Building a superpotential for the arctan-regularized Coulomb potential in four dimensions, one function at a time

In the continuum in four dimensions, H = −½∇² + V(r) in atomic units, with V(r) = −arctan(r)/r. Bound the lowest level E with ℓ = 0 and with ℓ = 2 by factorizing H. Errors are relative to the binding energy.

Bounds are rounded outwards (lower ones down, upper ones up). Errors come from the printed numbers, unless stated otherwise.

For ℓ = 0 and any φ(r), let A = d/dr − 3/(2r) + φ. On reduced radial functions H = ½A†A + L, where L = V + ½(φ′ + 3φ/r − φ²), so E ≥ inf L (Barta), as A†A ≥ 0. If the solution of Au = 0 has a finite norm and energy, it gives the upper bound ⟨L⟩. Maximizing inf L is a convex problem. Of 27 candidate terms, each step adds the one that does best and can be rounded and proved in interval arithmetic, with near ties going to the shorter formula. A few of the others, picked by rank, are compared with it, using unrounded and uncertified optima. The tables give each step's bounds, L at a few radii, and the time to round and prove the lower bound. Errors are measured from the middle of the node count's interval.

1. Alone, r/√(1 + r²) leaves an error of 7.8%. Using a constant instead would make it 1.6 times as large, and using r e^(−0.2r) instead would make it 1.8 times as large. With φ = 0.6r/√(1 + r²), L = −arctan(r)/r + 1.2/√(1 + r²) − 0.18r²/(1 + r²) − 0.3r²/(1 + r²)^(3/2) ≥ −0.285, tightest at r ≈ 3.0. Here u = r^(3/2) exp(−0.6√(1 + r²)).
2. Adding r e^(−0.2r) removes 82% of the error. That gain would be 98% as large with r/√(4 + r²), under 1% with 1/√r and under 1% with a constant. With φ = 0.22r/√(1 + r²) + 0.193r e^(−0.2r), L = −arctan(r)/r + 0.386e^(−0.2r) − 0.0193r e^(−0.2r) + 0.44/√(1 + r²) − 0.0186245r²e^(−0.4r) − 0.04246r²e^(−0.2r)/√(1 + r²) − 0.0242r²/(1 + r²) − 0.11r²/(1 + r²)^(3/2) ≥ −0.2681, tightest at r ≈ 1.5 and 3.9. Here u = r^(3/2) exp(−0.22√(1 + r²) + 4.825e^(−0.2r) + 0.965r e^(−0.2r)).
3. Adding r e^(−0.04r²) removes 53% of the error. That gain would be 81% as large with r/√(100 + r²), under 1% with 1/√r and under 1% with a constant. With φ = 0.22r/√(1 + r²) + 0.25r e^(−0.2r) − 0.0416r e^(−0.04r²), φ′ = 0.22/(1 + r²)^(3/2) + 0.05(5 − r)e^(−0.2r) + 0.001664(2r² − 25)e^(−0.04r²) and L ≥ −0.2661, tightest at r ≈ 1.9 and 5.3.
4. Adding r/√(4 + r²) removes 77% of the error. That gain would be 95% as large with r/(1 + r²). With φ = 0.13r/√(1 + r²) + 0.15r e^(−0.2r) − 0.035r e^(−0.04r²) + 0.2823r/√(4 + r²), φ′ = 0.13/(1 + r²)^(3/2) + 0.03(5 − r)e^(−0.2r) + 0.0014(2r² − 25)e^(−0.04r²) + 1.1292/(4 + r²)^(3/2) and L ≥ −0.26472, tightest at r ≈ 1.2, 3.0 and 6.0.
5. Adding r/(100 + r²) removes 85% of the error. That gain would be 97% as large with r e^(−0.1r). With φ = 0.168r/√(1 + r²) − 0.04r e^(−0.2r) + 0.0074r e^(−0.04r²) + 0.4159r/√(4 + r²) + 2.8125r/(100 + r²), φ′ = 0.168/(1 + r²)^(3/2) + 0.008(r − 5)e^(−0.2r) + 0.000296(25 − 2r²)e^(−0.04r²) + 1.6636/(4 + r²)^(3/2) − 2.8125(10 + r)(r − 10)/(100 + r²)² and L ≥ −0.264371, tightest at r ≈ 1.3, 3.0 and 5.3.

A validated node count gives −0.264308288 < E < −0.264308287.
step | lower | error | upper | error | L(0.7) | L(2) | L(3.3) | L(5.2) | L(9) | time
1 | −0.285 | 7.8% | −0.2627 | 0.61% | −0.029 | −0.268 | −0.283 | −0.267 | −0.240 | 20 ms
2 | −0.2681 | 1.4% | −0.26345 | 0.32% | −0.2475 | −0.2670 | −0.2675 | −0.2644 | −0.2185 | 50 ms
3 | −0.2661 | 0.68% | −0.26418 | 0.049% | −0.2341 | −0.2660 | −0.2650 | −0.2660 | −0.2440 | 70 ms
4 | −0.26472 | 0.16% | −0.264285 | 0.0088% | −0.26171 | −0.26436 | −0.26467 | −0.26453 | −0.25447 | 0.1 s
5 | −0.264371 | 0.024% | −0.264308252 | 0.000013% | −0.26229 | −0.264270 | −0.264362 | −0.264369 | −0.264191 | 0.2 s

Refitting without one term multiplies the final unrounded error by 26 (r/√(1 + r²)), 2.1 (r e^(−0.2r)), 1.9 (r e^(−0.04r²)), 16 (r/√(4 + r²)) and 6.5 (r/(100 + r²)). At step 5 the dual optimum (uncertified), the lowest-energy distribution that these terms can't rule out, puts probabilities 0.134, 0.547, 0.310 and 0.009 at r ≈ 1.27, 2.90, 5.47 and 11.1. Its ⟨r⟩ ≈ 3.55 and ⟨V⟩ ≈ −0.409 compare with the true 3.55 and −0.409.

For ℓ = 2, L = V + ½(φ′ + 7φ/r − φ²).

1. Alone, a constant leaves an error of 2.2%. Using 1/(50 + r) instead would make it 2.8 times as large, and using e^(−0.02r) instead would make it 3.1 times as large. With φ = 0.39, L = 1.365/r − 0.07605 − arctan(r)/r ≥ −0.0867, tightest at r ≈ 9.6. Here u = r^(7/2) exp(−0.39r).
2. Adding r/√(25 + r²) removes 91% of the error. That gain would be 99% as large with e^(−0.2r). With φ = 0.243 + 0.154r/√(25 + r²), L = 0.8505/r − 0.0295245 − arctan(r)/r + 0.616/√(25 + r²) − 0.037422r/√(25 + r²) − 0.011858r²/(25 + r²) − 0.077r²/(25 + r²)^(3/2) ≥ −0.08497, tightest at r ≈ 11. Here u = r^(7/2) exp(−0.243r − 0.154√(25 + r²)).
3. Adding r e^(−0.5r) removes 88% of the error. That gain would be 76% as large with r e^(−0.0004r²). With φ = 0.175 + 0.22725r/√(25 + r²) + 0.03802r e^(−0.5r), φ′ = 5.68125/(25 + r²)^(3/2) + 0.01901(2 − r)e^(−0.5r) and L ≥ −0.084826, tightest at r ≈ 3.9, 8.0 and 14.

A validated node count gives −0.084806179 < E < −0.084806178.
step | lower | error | upper | error | L(4) | L(6.9) | L(10) | L(14) | L(20) | time
1 | −0.0867 | 2.2% | −0.08463 | 0.21% | −0.0663 | −0.0850 | −0.0867 | −0.0857 | −0.0838 | 9 ms
2 | −0.08497 | 0.19% | −0.0848050 | 0.0014% | −0.08485 | −0.08477 | −0.08496 | −0.08480 | −0.08414 | 40 ms
3 | −0.084826 | 0.023% | −0.08480607 | 0.00013% | −0.084824 | −0.084817 | −0.084817 | −0.084825 | −0.084723 | 90 ms

At step 3 the dual optimum (uncertified), the lowest-energy distribution that these terms can't rule out, puts probabilities 0.05, 0.53 and 0.42 at r ≈ 3.97, 8.03 and 14.1. Its ⟨r⟩ ≈ 10.4 and ⟨V⟩ ≈ −0.157 compare with the true 10.5 and −0.156.

These factorizations alone put the excitation energy between 0.179482 and 0.179565.